Two-electron density-matrix bounds for phosphinine (C₅H₅P) with C3–H3 at 1.3 Å, (10e, 10o)

The model geometry is planar C2v, with these bond lengths in Å: C1–C2, C1–C5 1.39; C2–C3, C4–C5 1.38; C3–P, C4–P 1.73; C1–H1 1.08; C2–H2, C5–H5 1.08; C3–H3, C4–H4 1.08. Angles: C5–C1–C2 122°, C3–C2–C1 123°, H2–C2–C1 118°, H3–C3–C2 118°. From there C3–H3 is set to 1.3 Å, the pieces moving rigidly. H is the Coulomb Hamiltonian of 10 electrons in the 10 natural orbitals of a ¹A′ CASSCF/6-31G solution, with 20 inner orbitals (19 a′, 1 a″) kept full. This finite model is defined by its integrals in double precision, and its lower bounds say nothing about the continuum.

Orbitals (Cs labels; main atomic weights):
1 (a′): σ(C2–H2); H2 1s 43%, C2 2p 41%
2 (a′): σ(C3–H3); H3 1s 46%, C3 2p 42%
3 (a″): π(C–C, C–P); C1 2p 20%, C5 2p 20%, C2 2p 19%
4 (a″): π(C2–C3, C4–C5); C3 2p 27%, C4 2p 25%, C2 2p 24%
5 (a″): π(C–C, C–P); P 3p 41%, C1 2p 29%
6 (a″): π*(C–C, C–P); P 3p 38%, C1 2p 29%, C3/C4 2p 24%
7 (a″): π*(C2–C3, C4–C5); C2 2p 26%, C5 2p 26%, C3 2p 25%
8 (a″): π*(C–C, C–P); C1 2p 22%, C5 2p 21%, C2 2p 20%
9 (a′): σ*(C3–H3); H3 1s 53%, C3 2p 31%
10 (a′): σ*(C2–H2); H2 1s 54%, C2 2p 26%

The determinant Φ with occupations |2222200000⟩ lies at −532.8210 hartree. E is H's lowest singlet eigenvalue, in millihartree (mEh) from there, and −E will be called the correlation energy. How closely does each positivity condition bound E, and what does it forbid?

Energy bounds are rounded outwards (lower ones down, upper ones up). The gaps and percentages that follow come from the printed numbers, and are rounded down where marked ≥.

⟨H⟩ is linear in the one- and two-electron density matrices (the moments), so its minimum under conditions that every state obeys is a lower bound, here certified in interval arithmetic. The minimizing moments are called the optimum. With annihilators a, occupations n = a†a and their total N, ⟨B†B⟩ ≥ 0 for any linear combination B of monomials aa (D), a†a† (Q) or a†a (G). For aaa (T1) or a†aa (T2), the three-electron terms cancel in ⟨B†B + BB†⟩ ≥ 0. The moments are spin-invariant, and obey the sum rules ⟨X(N − 10)⟩ = ⟨XS_z⟩ = 0 for X = 1 or a†a. So the 10 electrons form 15 singlet and 30 triplet pairs, as do the 10 holes. The 1,358 distinct moments fill blocks of these sizes.
operators | A′ | A″
D, Q, spin 0 | 31 | 24
D, Q, spin 1 | 21 | 24
G, spin 0 | 52 | 48
G, spin 1 | 52 | 48
T1, spin 1/2 | 164 | 166
T1, spin 3/2 | 64 | 56
T2, spin 1/2 | 496 | 504
T2, spin 3/2 | 228 | 222

H couples Φ by V = 97 mEh to a function with occupations |2221111000⟩ that lies Δ = 614 above it, so those two alone reach about Δ/2 − √(V² + Δ²/4) = −15. Full CI (9,772 ¹A′ functions) gives a state Ψ with the leading weights |2222200000⟩ 0.842, |2221111000⟩ 0.033, |2222020000⟩ 0.030, |2220202000⟩ 0.020, |2211201100⟩ 0.015, |2022200020⟩ 0.014 and occupations 1.981, 1.962, 1.953, 1.892, 1.878, 0.126, 0.107, 0.045, 0.037, 0.019. Ψ proves E ≤ −123.310 and is numerically exact, so a lower bound's gap to that is its own slack. Among cheaper upper bounds, CISD (183 functions) gives −110.2, CISDT (1,035 functions) gives −111.6 and CISDTQ (3,333 functions) gives −122.73.

In the ladder, Pauli caps each spin orbital at one electron. An eigenvalue is the least value of a condition's mean square over B with coefficients of norm 1, and the last column has those below −10⁻⁵ of the next two conditions, at each optimum.
conditions | E ≥ | gap | gap over −E | seconds | eigenvalues
D | −4669 | 4545.69 | 3686% | 1.4 | Q −4.0, G −20
D+Pauli | −3727 | 3603.69 | 2922% | 1.7 | Q −1.0, G −7.3
DQ | −1618 | 1494.69 | 1212% | 1.5 | G −4.0, T1 −0.50
DG | −149.3 | 25.99 | 21% | 2.4 | Q −0.049, T1 −0.053
DQG | −144.0 | 20.69 | 17% | 2.7 | T1 −0.017, T2 −0.026
DQG+T1 | −129.28 | 5.97 | 4.8% | 5.0 | T2 −0.0062
DQG+T2 | −124.245 | 0.935 | 0.76% | 48 | –
DQG+T1+T2 | −124.245 | 0.935 | 0.76% | 50 | –

D alone lets orbital 1 [σ(C2–H2)] hold 4.90 electrons, and Pauli closes 21% of the D gap.

The D+Pauli optimum violates Q, for example on orbital 2 [σ(C3–H3)]. For B = a†₂↑a†₂↓, B†B = (1−n₂↑)(1−n₂↓) = 1 − n₂↑ − n₂↓ + n₂↑n₂↓ has the mean 0.017 in Ψ, but −0.970 in that optimum. In all, Q closes 59% of the D+Pauli gap. Imposing this inequality alone gives E ≥ −3398, or 16% of the gain from Q.

The DQ optimum violates G, for example on orbitals 4 [π(C2–C3, C4–C5)] and 10 [σ*(C2–H2)]. For B = a†₄↑a₁₀↑, B†B = (1−n₄↑)n₁₀↑ = n₁₀↑ − n₄↑n₁₀↑ has the mean 0.001 in Ψ, but −0.594 in that optimum. In all, G closes 99% of the DQ gap. Imposing this inequality alone gains next to nothing. All of G on these 2 orbitals gains next to nothing.

The DG optimum violates Q, for example on orbitals 4 [π(C2–C3, C4–C5)], 5 [π(C–C, C–P)] and 6 [π*(C–C, C–P)]. Take B₁ = a†₆↑a†₆↓, B₂ = a†₅↑a†₅↓ and B₃ = a†₄↑a†₄↓.
rounded mean of | Ψ | DG
B₁†B₁ = (1−n₆↑)(1−n₆↓) = 1 − n₆↑ − n₆↓ + n₆↑n₆↓ | 0.911 | 0.917
B₂†B₂ = (1−n₅↑)(1−n₅↓) = 1 − n₅↑ − n₅↓ + n₅↑n₅↓ | 0.035 | 0.035
B₃†B₃ = (1−n₄↑)(1−n₄↓) = 1 − n₄↑ − n₄↓ + n₄↑n₄↓ | 0.026 | 0.027
B₁†B₂ = a₆↓a₆↑a†₅↑a†₅↓ = a†₅↑a†₅↓a₆↓a₆↑ | −0.174 | −0.179
B₁†B₃ = a₆↓a₆↑a†₄↑a†₄↓ = a†₄↑a†₄↓a₆↓a₆↑ | −0.034 | −0.080
B₂†B₃ = a₅↓a₅↑a†₄↑a†₄↓ = a†₄↑a†₄↓a₅↓a₅↑ | 0.011 | −0.007
For B = B₁ + 3B₂ + 2B₃, the last column gives ⟨B†B⟩ = 0.917 + 9×0.035 + 4×0.027 − 6×0.179 − 4×0.080 − 12×0.007 = −0.138, against 0.282 in Ψ. In all, Q closes 20% of the DG gap. Imposing this 3×3 block alone gains next to nothing. All of Q on these 3 orbitals gains next to nothing.

The DQG optimum violates T1, for example on orbitals 4 [π(C2–C3, C4–C5)], 5 [π(C–C, C–P)], 6 [π*(C–C, C–P)], 7 [π*(C2–C3, C4–C5)] and 8 [π*(C–C, C–P)]. Take B₁ = a₈↑a₇↑a₆↑ and B₂ = a₈↑a₅↑a₄↑ (braces are anticommutators).
rounded mean of | Ψ | DQG
{B₁†, B₁} = n₆↑n₇↑n₈↑ + (1−n₆↑)(1−n₇↑)(1−n₈↑) = 1 − n₆↑ − n₇↑ − n₈↑ + n₆↑n₇↑ + n₆↑n₈↑ + n₇↑n₈↑ | 0.873 | 0.889
{B₂†, B₂} = n₄↑n₅↑n₈↑ + (1−n₄↑)(1−n₅↑)(1−n₈↑) | 0.015 | 0.004
{B₁†, B₂} = [n₈↑ + (1−n₈↑)]a†₆↑a†₇↑a₅↑a₄↑ = a†₆↑a†₇↑a₅↑a₄↑ | −0.077 | −0.096
In the last column the cross term's size exceeds the Cauchy–Schwarz limit √(0.889×0.004) = 0.060. For B = B₁ + 7B₂, ⟨B†B + BB†⟩ = 0.889 + 49×0.004 − 14×0.096 = −0.259, against 0.530 in Ψ. In all, T1 closes 71% of the DQG gap. Imposing this 2×2 block alone gives E ≥ −143.8, or 1.4% of the gain from T1. All of T1 on these 5 orbitals gives E ≥ −142.13, or 13% of that gain.

The DQG optimum violates T2, for example on orbitals 3, 5 [π(C–C, C–P)] and 7 [π*(C2–C3, C4–C5)]. For B = a†₅↓a₇↑a₃↑, {B†, B} = n₃↑(1−n₅↓)n₇↑ + (1−n₃↑)n₅↓(1−n₇↑) = n₅↓ − n₃↑n₅↓ + n₃↑n₇↑ − n₅↓n₇↑ has the mean 0.010 in Ψ, but −0.006 in that optimum. In all, T2 closes 95% of the DQG gap. Imposing this inequality alone gains next to nothing. All of T2 on these 3 orbitals gives E ≥ −143.6, or 2.0% of the gain from T2.

The DQG+T1 optimum violates T2, for example on orbitals 1 [σ(C2–H2)], 3 [π(C–C, C–P)], 4 [π(C2–C3, C4–C5)], 7 [π*(C2–C3, C4–C5)], 8 [π*(C–C, C–P)] and 10 [σ*(C2–H2)]. Take B₁ = a†₇↓a₁₀↑a₄↑, B₂ = a†₇↓a₁₀↑a₃↑, B₃ = a†₈↓a₁₀↑a₄↑ and B₄ = a†₁₀↓a₁₀↑a₁↑.
rounded mean of | Ψ | DQG+T1
{B₁†, B₁} = n₄↑(1−n₇↓)n₁₀↑ + (1−n₄↑)n₇↓(1−n₁₀↑) = n₇↓ − n₄↑n₇↓ + n₄↑n₁₀↑ − n₇↓n₁₀↑ | 0.046491 | 0.048522
{B₂†, B₂} = n₃↑(1−n₇↓)n₁₀↑ + (1−n₃↑)n₇↓(1−n₁₀↑) | 0.014625 | 0.015915
{B₃†, B₃} = n₄↑(1−n₈↓)n₁₀↑ + (1−n₄↑)n₈↓(1−n₁₀↑) | 0.014079 | 0.014087
{B₄†, B₄} = n₁↑n₁₀↑(1−n₁₀↓) + (1−n₁↑)(1−n₁₀↑)n₁₀↓ | 0.000793 | 0.000799
{B₁†, B₂} = [(1−n₇↓)n₁₀↑ − n₇↓(1−n₁₀↑)]a†₄↑a₃↑ = −(n₇↓ − n₁₀↑)a†₄↑a₃↑ | 0.000644 | 0.001159
{B₁†, B₃} = −[n₄↑n₁₀↑ − (1−n₄↑)(1−n₁₀↑)]a†₈↓a₇↓ = (1 − n₄↑ − n₁₀↑)a†₈↓a₇↓ | 0.000774 | 0.001084
{B₁†, B₄} = −[n₁₀↑ + (1−n₁₀↑)]a†₄↑a†₁₀↓a₇↓a₁↑ = −a†₄↑a†₁₀↓a₇↓a₁↑ | −0.003306 | −0.003652
{B₂†, B₃} = −[n₁₀↑ + (1−n₁₀↑)]a†₃↑a†₈↓a₇↓a₄↑ = −a†₃↑a†₈↓a₇↓a₄↑ | 0.004945 | 0.004731
{B₂†, B₄} = −[n₁₀↑ + (1−n₁₀↑)]a†₃↑a†₁₀↓a₇↓a₁↑ = −a†₃↑a†₁₀↓a₇↓a₁↑ | 0.001275 | 0.002221
{B₃†, B₄} = −[n₁₀↑ + (1−n₁₀↑)]a†₄↑a†₁₀↓a₈↓a₁↑ = −a†₄↑a†₁₀↓a₈↓a₁↑ | 0.001251 | 0.002289
For B = B₁ − B₂ − 2B₃ + 13B₄, the last column gives ⟨B†B + BB†⟩ = 0.048522 + 0.015915 + 4×0.014087 + 169×0.000799 − 2×0.001159 − 4×0.001084 − 26×0.003652 + 4×0.004731 − 26×0.002221 − 52×0.002289 = −0.003640, against 0.082687 in Ψ. In all, T2 closes 84% of the DQG+T1 gap. Imposing this 4×4 block alone gains next to nothing. All of T2 on these 6 orbitals gives E ≥ −129.26, or 0.4% of the gain from T2.

The optima's moments, here and above, are uncertified. In this selection, n with no arrow counts both spins, and S is an orbital's spin.
rounded mean of | Ψ | DQG+T1+T2 | DQG+T1 | DQG | DQ
n₁ | 1.981 | 1.980 | 1.978 | 1.978 | 1.000
n₂ | 1.962 | 1.962 | 1.959 | 1.958 | 1.000
n₃ | 1.953 | 1.951 | 1.952 | 1.941 | 1.000
n₄ | 1.892 | 1.890 | 1.882 | 1.880 | 1.000
n₅ | 1.878 | 1.875 | 1.870 | 1.864 | 1.000
n₆ | 0.126 | 0.128 | 0.136 | 0.140 | 1.000
n₇ | 0.107 | 0.110 | 0.118 | 0.119 | 1.000
n₈ | 0.045 | 0.046 | 0.044 | 0.057 | 1.000
n₉ | 0.037 | 0.038 | 0.040 | 0.042 | 1.000
n₁₀ | 0.019 | 0.019 | 0.020 | 0.022 | 1.000
a†₆↑a†₆↓a₅↓a₅↑ | −0.174 | −0.174 | −0.177 | −0.176 | 0.065
a†₇↑a†₇↓a₄↓a₄↑ | −0.143 | −0.143 | −0.147 | −0.143 | −0.013
a†₉↑a†₉↓a₂↓a₂↑ | −0.126 | −0.127 | −0.128 | −0.132 | 0.000
S₅·S₇ | −0.024 | −0.025 | −0.027 | −0.030 | −0.043
S₃·S₄ | −0.011 | −0.011 | −0.013 | −0.010 | −0.031

So −124.245 ≤ E ≤ −123.310. CISD provably holds at least 110.2/144.0 ≥ 76.5% of the correlation energy by DQG, and 110.2/124.245 ≥ 88.6% by DQG+T1+T2.